Casimir inequalities for a spin-(½, 3/2, ½, ½, 3/2) Heisenberg strip with five sites and one hexagon per cell

Each cell n ∈ ℤ has spins aₙ, bₙ, cₙ, dₙ and fₙ of lengths ½, 3/2, ½, ½ and 3/2 (ħ = 1), and

H = Σₙ [aₙ·bₙ + fₙ·aₙ₊₁ + aₙ·cₙ + cₙ·aₙ₊₁ + bₙ·dₙ + dₙ·fₙ].

Bound the ground-state energy per cell, e, in exact rationals by adding angular momenta.

Bounds and percentage ranges are rounded outwards (lower ends down, upper ends up), but a fraction's decimal after ≈ is rounded to the nearest. The gap and percentages come from the printed bounds.

Averaged over n, let x = ⟨aₙ·bₙ + fₙ·aₙ₊₁⟩/2, y = ⟨aₙ·cₙ + cₙ·aₙ₊₁⟩/2 and z = ⟨bₙ·dₙ + dₙ·fₙ⟩/2, so that e = 2x + 2y + 2z. A block here is two groups of spins, with one coupling inside each and one between them. The pairs in a group of total length A add up to [A(A + 1) − Σs(s + 1)]/2, and groups of lengths A ≥ B have a scalar product in [−B(A + 1), AB]. A block's lowest level, averaged over its images under the lattice's symmetries, is a linear inequality on the means, and a linear program combines these.

Single bonds give x ≥ −5/4, y ≥ −3/4 and z ≥ −5/4, so e ≥ −5/2 − 3/2 − 5/2 = −13/2 = −6.5.

Blocks of three spins:
- a₁·(b₁ + c₁) ≥ −½×(2 + 1), so x + y ≥ −3/2 (the last optimum had −2).
- d₁·(b₁ + f₁) ≥ −½×(3 + 1), so z ≥ −1 (was −5/4).
Then e = 2(x + y) + 2z ≥ −3 − 2 = −5. An optimal point is x = −1, y = −1/2, z = −1.

Blocks of four spins:
- a₂·(f₁ + b₂ + c₂) ≥ −½×(7/2 + 1), so 2x + y ≥ −9/4 (was −5/2).
- a₂·(c₁ + f₁ + c₂) ≥ −½×(5/2 + 1), so x + 2y ≥ −7/4 (was −2).
Then e = (2/3)(2x + y) + (2/3)(x + 2y) + 2z ≥ −3/2 − 7/6 − 2 = −14/3 ≈ −4.6667. An optimal point is x = −11/12, y = −5/12, z = −1.

Blocks of five spins:
- a₂·(c₁ + f₁ + b₂ + c₂) ≥ −½×(4 + 1), so x + y ≥ −5/4 (was −4/3).
Then e = 2(x + y) + 2z ≥ −5/2 − 2 = −9/2 = −4.5. An optimal point is x = −1, y = −1/4, z = −1. Such blocks of six gain nothing in x, y and z alone.

All two-group blocks of up to six among seven consecutive spins (ordered a₁, b₁, c₁, d₁, f₁, a₂, …), with 19 unknowns, stay at −9/2.

From above, take products of blocks in which two groups at full length are coupled to their least total spin. The projection theorem gives the moments, and a bond between blocks has their product. Periods of 1 and 2 cells were searched.
- Single spins, repeated every cell: point a₁, d₁ up and b₁, c₁, f₁ down. Then x = −3/4, y = −1/4 and z = −3/4, so e ≤ −7/2 = −3.5.
- Pairs: nothing lower was found.
- Up to five spins, repeated every cell: couple b₁ + f₁ (spin 3) with d₁ to total spin 5/2, pointing down, so that, for example, ⟨b₁·d₁⟩ = −1, ⟨bᶻ₁⟩ = −10/7 and ⟨dᶻ₁⟩ = 5/14; point a₁ up and c₁ down. Then x = −5/7, y = −1/4 and z = −1, so e ≤ −55/14 ≈ −3.9286.

Numerically, locally translation-invariant density matrices on 9 spins certify e ≥ −4.458 (2 s for the best cluster tried), and a matrix-product state of bond dimension 32 certifies e ≤ −4.429 (0.8 s). The gap between the rational bounds −9/2 and −55/14 is 0.571, about 13% of |e| ≈ 4.429. By the numerical bounds, the rational lower bound's own error is 7 to 13% of that gap.

The matrix-product state has x = −0.924, y = −0.302 and z = −0.989 (uncertified). Its excess over −9/2, which includes its own error, is the sum of each inequality's slack times its multiplier:

inequality | slack | multiplier | product
x + y ≥ −5/4 | 0.024 | 2 | 0.048
z ≥ −1 | 0.011 | 2 | 0.022

These products, from the rounded means, add up to 0.070.